Counting the bound states of the well r²e^(−r) + 4e^(−2r)

In the continuum in three dimensions, H = −∇² + V(r) (ħ = 1, mass ½), with V(r) = −10(r²e^(−r) + 4e^(−2r)). For E = 0, −2 and −3.5, limit the number N(ℓ) of levels below E with angular momentum ℓ, and the total Σ(2ℓ + 1)N(ℓ).

Limits and their constants are rounded outwards to the digits shown (lower ones down, upper ones up), before being turned into whole counts. The tables' limits and the percentages come from the printed numbers.

In t = ln r, N(ℓ) counts the levels of −d²/dt² − q below −λ², where λ = ℓ + ½ and q = r²(E − V). At E = 0, q = 10r⁴e^(−r) + 40r²e^(−2r), which peaks at r ≈ 4.0. As q ≤ 47.11 ≤ 7.5², only ℓ ≤ 6 can count (Hardy). Each nodal interval needs its own share of ∫q₊^p dt, where q₊ = max(q, 0) (Bargmann for p = 1, otherwise Glaser–Martin–Grosse–Thirring):
∫q₊ dt = 70, times 1/2, gives N ≤ 35.00/λ
∫q₊² dt = 2078075/972 ≈ 2137.9, times 3/16, gives N ≤ 400.9/λ³
∫q₊⁴ dt ≈ 3229600, times 945/8192, gives N ≤ 372600/λ⁷
∫√q₊ dt ≈ 16.310, times 2/π, gives N ≤ 10.39, as V is monotonic (Calogero–Cohn)
Solvable wells in t, with y ∝ r^b, give both limits. Morse's c + A(2y − y²) has ⌈(√A − √(λ² − c))/|b| − ½⌉ levels. Pöschl and Teller's c + Ay/(1 + y)² has ⌈(√(A + b²/4) − 2√(λ² − c))/b − ½⌉ levels. A negative count means none. Interval arithmetic proves:
(a) Aimed at ℓ = 4, y = √(r/4) allows q ≥ −205.31 + 250(2y − y²), so N ≥ ⌈31.122 − 2√(λ² + 205.31)⌉.
(b) Aimed at ℓ = 0, y = (r/4.8)^(5/4) allows q ≥ −0.22 + 34(2y − y²), so N ≥ ⌈4.164 − 4√(λ² + 0.22)/5⌉.
(c) Aimed at ℓ = 4, y = (r/3.8)³ allows q ≤ 6.63 + 168y/(1 + y)², so N ≤ ⌈3.850 − 2√(λ² − 6.63)/3⌉ for λ² > 6.63.
(d) Aimed at ℓ = 0, y = (r/3)² allows q ≤ 0.15 + 216y/(1 + y)², so N ≤ ⌈6.866 − √(λ² − 0.15)⌉.
The table has the three integral limits that depend on λ, which are to be rounded down, and the lettered ones, which are to be rounded up. Then come the range that all the limits prove, Calogero and Cohn's included, and the true N from a validated node count.
ℓ | p=1 | p=2 | p=4 | (a) | (b) | (c) | (d) | proved | N
0 | 70.0 | 3210 | 47700000 | 2.44 | 3.61 | none | 6.55 | 4–7 | 5
1 | 23.4 | 119 | 21900 | 2.30 | 2.90 | none | 5.42 | 3–6 | 4
2 | 14.0 | 25.7 | 611 | 2.03 | 2.12 | none | 4.40 | 3–5 | 3
3 | 10.0 | 9.36 | 57.92 | 1.62 | 1.33 | 2.27 | 3.39 | 2–3 | 2
4 | 7.78 | 4.40 | 9.98 | 1.08 | 0.54 | 1.39 | 2.39 | 2 | 2
5 | 6.37 | 2.41 | 2.45 | 0.42 | −0.26 | 0.61 | 1.38 | 1 | 1
6 | 5.39 | 1.46 | 0.77 | −0.35 | −1.05 | −0.12 | 0.38 | 0 | 0
The total, 75, is bracketed by 4 + 9 + 15 + 14 + 18 + 11 = 71 and 7 + 18 + 25 + 21 + 18 + 11 = 100. For ℓ ≤ 6, Bargmann alone allows 473, and all the integrals 211. Numerically, as λ rises from ½, N drops at λ ≈ 1.059, 2.195, 3.424, 4.800 and 6.199. These have Σλ ≈ 17.677 and Σλ³ ≈ 400.71, which are 51% and 99.95% of their Lieb–Thirring limits, 35.00 and 400.9.

At E = −2, q = −2r² + 10r⁴e^(−r) + 40r²e^(−2r), which peaks at r ≈ 3.0 and vanishes at 4.71. As q ≤ 23.23 ≤ 5.5², only ℓ ≤ 4 can count. The integrals are about 29.321, 425.07, 150720 and 9.8526, so N ≤ 14.67/λ, 79.71/λ³, 17390/λ⁷ and 6.28.
(a) Aimed at ℓ = 3, y = (r/3)^(3/2) allows q ≥ −6.4 + 29(2y − y²), so N ≥ ⌈3.090 − 2√(λ² + 6.4)/3⌉.
(b) Aimed at ℓ = 0, y = (r/2.9)^(3/2) allows q ≥ −0.01 + 18(2y − y²), so N ≥ ⌈2.328 − 2√(λ² + 0.01)/3⌉.
(c) Aimed at ℓ = 3, y = (r/2.8)⁴ allows q ≤ 6.46 + 72y/(1 + y)², so N ≤ ⌈1.680 − √(λ² − 6.46)/2⌉ for λ² > 6.46.
(d) Aimed at ℓ = 0, y = r/3.5 allows q ≤ 24(2y − y²), so N ≤ ⌈4.399 − λ⌉.
ℓ | p=1 | p=2 | p=4 | (a) | (b) | (c) | (d) | proved | N
0 | 29.4 | 638 | 2230000 | 1.37 | 1.98 | none | 3.90 | 2–4 | 3
1 | 9.78 | 23.7 | 1020 | 1.12 | 1.32 | none | 2.90 | 2–3 | 2
2 | 5.87 | 5.11 | 28.5 | 0.71 | 0.66 | none | 1.90 | 1–2 | 1
3 | 4.20 | 1.86 | 2.71 | 0.21 | −0.01 | 0.48 | 0.90 | 1 | 1
4 | 3.26 | 0.88 | 0.47 | −0.36 | −0.68 | −0.17 | −0.10 | 0 | 0
The total, 21, is bracketed by 2 + 6 + 5 + 7 = 20 and 4 + 9 + 10 + 7 = 30.

At E = −3.5, q = −3.5r² + 10r⁴e^(−r) + 40r²e^(−2r), which peaks at r ≈ 2.5 and vanishes at 3.64. As q ≤ 11.88 ≤ 3.5², only ℓ ≤ 2 can count. The integrals are about 16.351, 119.79, 10495 and 7.4994, so N ≤ 8.176/λ, 22.47/λ³, 1211/λ⁷ and 4.78.
(a) Aimed at ℓ = 0, y = (r/2.2)^(3/2) allows q ≥ −0.01 + 9.7(2y − y²), so N ≥ ⌈1.576 − 2√(λ² + 0.01)/3⌉.
(b) Aimed at ℓ = 2, y = (r/2.3)⁴ allows q ≤ 4.66 + 30.4y/(1 + y)², so N ≤ ⌈0.967 − √(λ² − 4.66)/2⌉ for λ² > 4.66.
(c) Aimed at ℓ = 0, y = r/2.3 allows q ≤ 12(2y − y²), so N ≤ ⌈2.965 − λ⌉.
ℓ | p=1 | p=2 | p=4 | (a) | (b) | (c) | proved | N
0 | 16.4 | 180 | 156000 | 1.23 | none | 2.47 | 2–3 | 2
1 | 5.46 | 6.66 | 70.9 | 0.57 | none | 1.47 | 1–2 | 1
2 | 3.28 | 1.44 | 1.99 | −0.10 | 0.34 | 0.47 | 0–1 | 1
The total, 10, is bracketed by 2 + 3 = 5 and 3 + 6 + 5 = 14.